Anticommutation bounds for the Kitaev–Ising model on a 14-site fragment of the honeycomb lattice

With Pauli matrices X, Y, Z on 14 sites, H is the sum of
−ZᵢZⱼ + 3XᵢXⱼ on i–j = 2–6, 4–5, 7–11, 8–12, 9–13, 10–14
−ZᵢZⱼ + 3YᵢYⱼ on i–j = 1–2, 5–9, 6–10, 7–8
2ZᵢZⱼ on i–j = 1–5, 3–7, 4–8, 9–10, 12–13
Bound its lowest eigenvalue E₀.

Bounds, including those on the stars' eigenvalues, are rounded outwards (lower ones down, upper ones up). Percentages come from the printed bounds.

The 25 terms alone give E₀ ≥ −10×1 − 10×3 − 5×2 = −50. If strings P anticommute in pairs, (Σ cP)² = Σ c². Split H into such groups, and add up their minima:
  3X₂X₆ + 3Y₁Y₂ ≥ −√18
  3X₄X₅ + 3Y₅Y₉ + 2Z₁Z₅ ≥ −√22
  3X₇X₁₁ + 3Y₇Y₈ + 2Z₃Z₇ ≥ −√22
  3X₈X₁₂ + 2Z₄Z₈ ≥ −√13
  3X₉X₁₃ + 2Z₁₂Z₁₃ ≥ −√13
  3X₁₀X₁₄ + 3Y₆Y₁₀ + 2Z₉Z₁₀ ≥ −√22
  the 10 terms left, one by one, ≥ −10
So E₀ ≥ −10×1 − √18 − 3×√22 − 2×√13 ≥ −35.525.

Halving some terms between two groups does better:
  −Z₂Z₆ + 1.5Y₁Y₂ ≥ −√3.25
  1.5X₂X₆ − Z₁Z₂ ≥ −√3.25
  1.5X₂X₆ + 1.5Y₁Y₂ ≥ −√4.5
  3X₄X₅ + 3Y₅Y₉ + 2Z₁Z₅ ≥ −√22
  3X₇X₁₁ + 1.5Y₇Y₈ + 2Z₃Z₇ ≥ −√15.25
  1.5X₈X₁₂ − Z₇Z₈ ≥ −√3.25
  1.5X₈X₁₂ + 1.5Y₇Y₈ + 2Z₄Z₈ ≥ −√8.5
  1.5X₉X₁₃ − Z₅Z₉ ≥ −√3.25
  1.5X₉X₁₃ + 2Z₁₂Z₁₃ ≥ −2.5
  −Z₁₀Z₁₄ + 1.5Y₆Y₁₀ ≥ −√3.25
  1.5X₁₀X₁₄ − Z₆Z₁₀ ≥ −√3.25
  1.5X₁₀X₁₄ + 1.5Y₆Y₁₀ + 2Z₉Z₁₀ ≥ −√8.5
  the 4 terms left, one by one, ≥ −4
So E₀ ≥ −6×√3.25 − √4.5 − 4×1 − √22 − √15.25 − 2×√8.5 − 2.5 ≥ −33.865.

Or split H into stars, each with half of each of one site's bonds. Their lowest eigenvalues are at least −2.303 for {1,4,12,13}, −2.68 for {2,6}, −1 for {3}, −3.099 for {5,7,8,9,10} and −2 for {11,14}, so E₀ ≥ −35.067.

From above, take a stabilizer state with Z₄Z₅ = Z₇Z₁₁ = Z₈Z₁₂ = Z₉Z₁₃ = Z₁₀Z₁₄ = Z₁Z₂ = +1 and X₄X₅ = X₇X₁₁ = X₈X₁₂ = X₉X₁₃ = X₁₀X₁₄ = Y₁Y₂ = −1. The other 13 terms average 0, as each anticommutes with one of these (Z₂Z₆ with Y₁Y₂, X₂X₆ with Z₁Z₂, Z₅Z₉ with X₄X₅, Y₅Y₉ with Z₄Z₅, Z₆Z₁₀ with X₁₀X₁₄, Y₆Y₁₀ with Z₁₀Z₁₄, Z₇Z₈ with X₇X₁₁, Y₇Y₈ with Z₇Z₁₁, …). So E₀ ≤ −6×3 − 6×1 = −24.

A Lanczos vector on 16,384 states certifies E₀ ≤ −30.23688. Relative to that upper bound, the groups are 12% off, the stars 16% and the stabilizer state 21%. A moment bound minimizes ⟨H⟩ requiring only ⟨O†O⟩ ≥ 0, for O in the span of 1 and:
  the 42 single Paulis (135 moments after symmetry): no gain over −50
  the 25 terms, knowing only which anticommute (Lovász): E₀ ≥ −32.804, 8.5% off
  the terms, with their true products (290 moments): E₀ ≥ −32.804, 8.5% off
  + all strings on a site or bond (883 moments, 0.4 s): E₀ ≥ −30.829, 2.0% off
  + products of touching terms (1946 moments, 3 s): E₀ ≥ −30.462, 0.74% off

Uncertified means of each type of term:
term | Lovász | last relaxation | a ground state
ZZ on 2–6, 4–5, 7–11, … | 0.852 | 0.838 | 0.848
XX | −0.705 | −0.674 | −0.678
ZZ on 1–2, 5–9, 6–10, … | 0.714 | 0.558 | 0.544
YY | −0.538 | −0.478 | −0.466
ZZ on 1–5, 3–7, 4–8, … | −0.569 | −0.534 | −0.517